Relaxation rate of the Fredrickson–Andersen chain with a softened constraint

In equilibrium the sites of an infinite chain independently hold 0 or 1, with probabilities 9/25 and 16/25. Site i is redrawn at rate 1 if at least one of the sets {i − 1} and {i + 1} holds only 1's, and at rate 1/4 otherwise. Bound the generator's gap Δ.

All bounds are rounded outwards (lower ones down, upper ones up). The percentage width comes from the printed bounds, as does the percentage after “at least”, which is rounded down.

Minus the generator is H = Σhᵢ, where hᵢ = g(1 − average over site i), and the rate g depends on the context, which is written with a dot for that site. Comparison with independent sites gives Δ ≥ 1/4.

On 2 free sites (in parentheses) between fixed ones, the nonzero blocks of H are
0(00,01,10,11)0: [[32,−16,−16,0], [−9,73,0,−64], [−9,0,73,−64], [0,−36,−36,72]]/100, characteristic polynomial x(100x − 73)(100x² − 177x + 50), eigenvalues 0, 0.353, 73/100, 1.42
0(00,01,10,11)1 (and 1 more with this spectrum): [[80,−64,−16,0], [−36,100,0,−64], [−9,0,73,−64], [0,−36,−36,72]]/100, characteristic polynomial x(x − 1)(100x² − 225x + 98), eigenvalues 0, (45 − √457)/40, 1, (45 + √457)/40
1(00,01,10,11)1: [[32,−16,−16,0], [−9,25,0,−16], [−9,0,25,−16], [0,−9,−9,18]]/25, eigenvalues 0, 1 (×2), 2

On 3 free sites, the slowest blocks of H are
0(000,001,010,011,100,101,110,111)0: [[48,−16,−16,0,−16,0,0,0], [−9,89,0,−64,0,−16,0,0], [−9,0,137,−64,0,0,−64,0], [0,−36,−36,136,0,0,0,−64], [−9,0,0,0,89,−16,−64,0], [0,−9,0,0,−9,82,0,−64], [0,0,−36,0,−36,0,136,−64], [0,0,0,−36,0,−36,−36,108]]/100, eigenvalues 0, 0.440, (45 − √457)/40, 0.753, 0.987, …
0(000,001,010,011,100,101,110,111)1 (and 1 more with this spectrum): [[96,−64,−16,0,−16,0,0,0], [−36,116,0,−64,0,−16,0,0], [−9,0,137,−64,0,0,−64,0], [0,−36,−36,136,0,0,0,−64], [−9,0,0,0,137,−64,−64,0], [0,−9,0,0,−36,109,0,−64], [0,0,−36,0,−36,0,136,−64], [0,0,0,−36,0,−36,−36,108]]/100, eigenvalues 0, 0.531, 0.829, 1, 1.40, …

A short certificate, checked exactly, is M = {h₁,h₂} + ΣᵢΣ_P aᵢ(P) g(P) Pᵢ ≥ 0, where h = Σg(P) P, with one projector P for each context:
context | g | a₁, a₂ | g − Σa
0·0 | 1/4 | −0.1, −0.09 | 0.44
0·1 | 1 | 0.6, −0.04 | 0.44
1·0 | 1 | 0, 0.56 | 0.44
1·1 | 1 | 0.3, 0.26 | 0.44
The anticommutators have total weight 1 at distance 1, as in H², and farther terms commute and have products ≥ 0. So the translates of M add up to at most H² − 0.44H, and Δ ≥ 0.44.

Upper bounds. A test function Σₓe^(ikx)uₓ gives Δ ≤ f/S, its Dirichlet form over its variance, per site. Below, [w] is 1 where the string w occurs and 0 elsewhere. For u = [000] at k = 0, f sums probability × rate × |change|² over one direction of each move that contributes: 00(1→0)00 0.01075 × 9/100 × 9; 00(1→0)01 0.01911 × 9/100 × 4; 00(1→0)1 0.05308 × 9/25 × 1; 10(1→0)00 0.01911 × 9/100 × 4; 10(1→0)01 0.03397 × 9/100 × 1; 1(1→0)00 0.05308 × 9/25 × 1. S is the Fourier sum of the covariances at all distances, and both come from unrounded values. The best few distinct bounds from each length of string, with k the best multiple of π/2 or π/3 for each u:
u | mean | covariance at distance 0, 1, … | k | S | f | Δ ≤
[0] | 9/25 | 144/625 | 0 | 144/625 | 0.208 | 0.903
[00] | 81/625 | 0.113, 0.0299 | 0 | 67392/390625 | 53136/390625 | 41/52
[01] | 144/625 | 0.177, −0.0531 | π | 0.283 | 0.314 | 1.11
[000] | 729/15625 | 0.0445, 0.0146, 0.00387 | 0 | 0.08146 | 0.06374 | 0.783
[101] | 0.147 | 0.126, −0.0217, 0.0122 | π | 0.19366 | 0.17799 | 0.920
[0000] | 0.0168 | 0.0165, 0.00576, 0.00189, 0.000502 | 0 | 0.0328 | 0.0285 | 0.869
[00000] | 0.00605 | 0.00601, 0.00214, 0.000747, 0.000246, … | 0 | 0.0124 | 0.0123 | 0.992
[000000] | 0.00218 | 0.00217, 0.000779, 0.000277, 0.0000968, … | 0 | 0.00456 | 0.00517 | 1.14
Optimizing u on 2, 3, 7, 9 sites (2, 4, 64, 256 parameters, 0.6 s) gives Δ ≤ 0.777, 0.689, 0.669265, 0.669259 at k = 0.

Lower bounds. Let εₘ be the least nonzero level of m consecutive terms with the worst fixed boundary. Terms more than 1 apart commute, so their products are ≥ 0, and ‖h‖ ≤ 1. Squaring the block and adding its translates, as Knabe did, then gives Δ ≥ (mεₘ − 1)/(m − 1). Gosset and Mozgunov's weights j(m + 1 − j) on the terms give (75/77)(ε₈ − 1/15) at m = 8. More flexibly, a semidefinite program makes Σᵢⱼhᵢhⱼ/(m − |i − j|) − γΣhᵢ/m + Y⊗1 − 1⊗Y ≥ 0 on the block, where Y acts on the excited states of m − 1 terms, within each class of strings that they connect. Over all translates Y cancels and only distant products are missing, so H² ≥ γH and Δ ≥ γ.
m | largest matrix | εₘ ≥ | that boundary | Knabe | Gosset–Mozgunov | unknowns in Y | γ | seconds
2 | 4 | 0.3528 | 0…0 | none | none | 4 | 0.449 | 0.02
3 | 8 | 0.4397 | 0…0 | 0.159 | 0.194 | 24 | 0.613 | 0.02
4 | 16 | 0.4901 | 0…0 | 0.320 | 0.345 | 112 | 0.6623 | 0.03
5 | 32 | 0.5082 | 0…0 | 0.385 | 0.399 | 480 | 0.66851 | 0.1
6 | 64 | 0.5137 | 0…0 | 0.416 | 0.421 | 1984 | 0.669184 | 3
7 | 128 | 0.5154 | 0…0 | 0.434 | 0.432 | 8064 | 0.669251 | 82
8 | 256 | 0.5160 | 0…0 | 0.446 | 0.437 | – | not run | 0.1

What mattered at m = 6. Each version of that inequality is limited by a worst block state (uncertified), whose products at distance 0, 1, … add up to about the best γ, in units of its energy. With Y = 0 it has 33, 14, 3, 3, 14, 33% of its energy on successive terms, whereas Y forces equal shares.
version | % of its energy in the leading contexts | products by distance | γ
Y = 0 | 0·0: 49, 0·1: 25, 1·0: 25, 1·1: 1 | 0.635, −0.162, 0.026, 0.002, 0.0001, ≈0 | 0.502
no products beyond distance 1 | 0·0: 86, 0·1: 7, 1·0: 7, the rest: <1 | 0.360, 0.091 | 0.450
full | 0·0: 41, 0·1: 28, 1·0: 28, 1·1: 3 | 0.691, −0.133, 0.091, 0.017, 0.003, 0.0004 | 0.669184

So 0.669251 ≤ Δ ≤ 0.669259, a width of 0.0012% of the upper bound. The level ε₈ ≤ 0.5161, with 30, 15, 4, 1, 1, 4, 15, 30% of its energy on successive terms, lies at least 22% below Δ: the ends put it inside the bulk gap.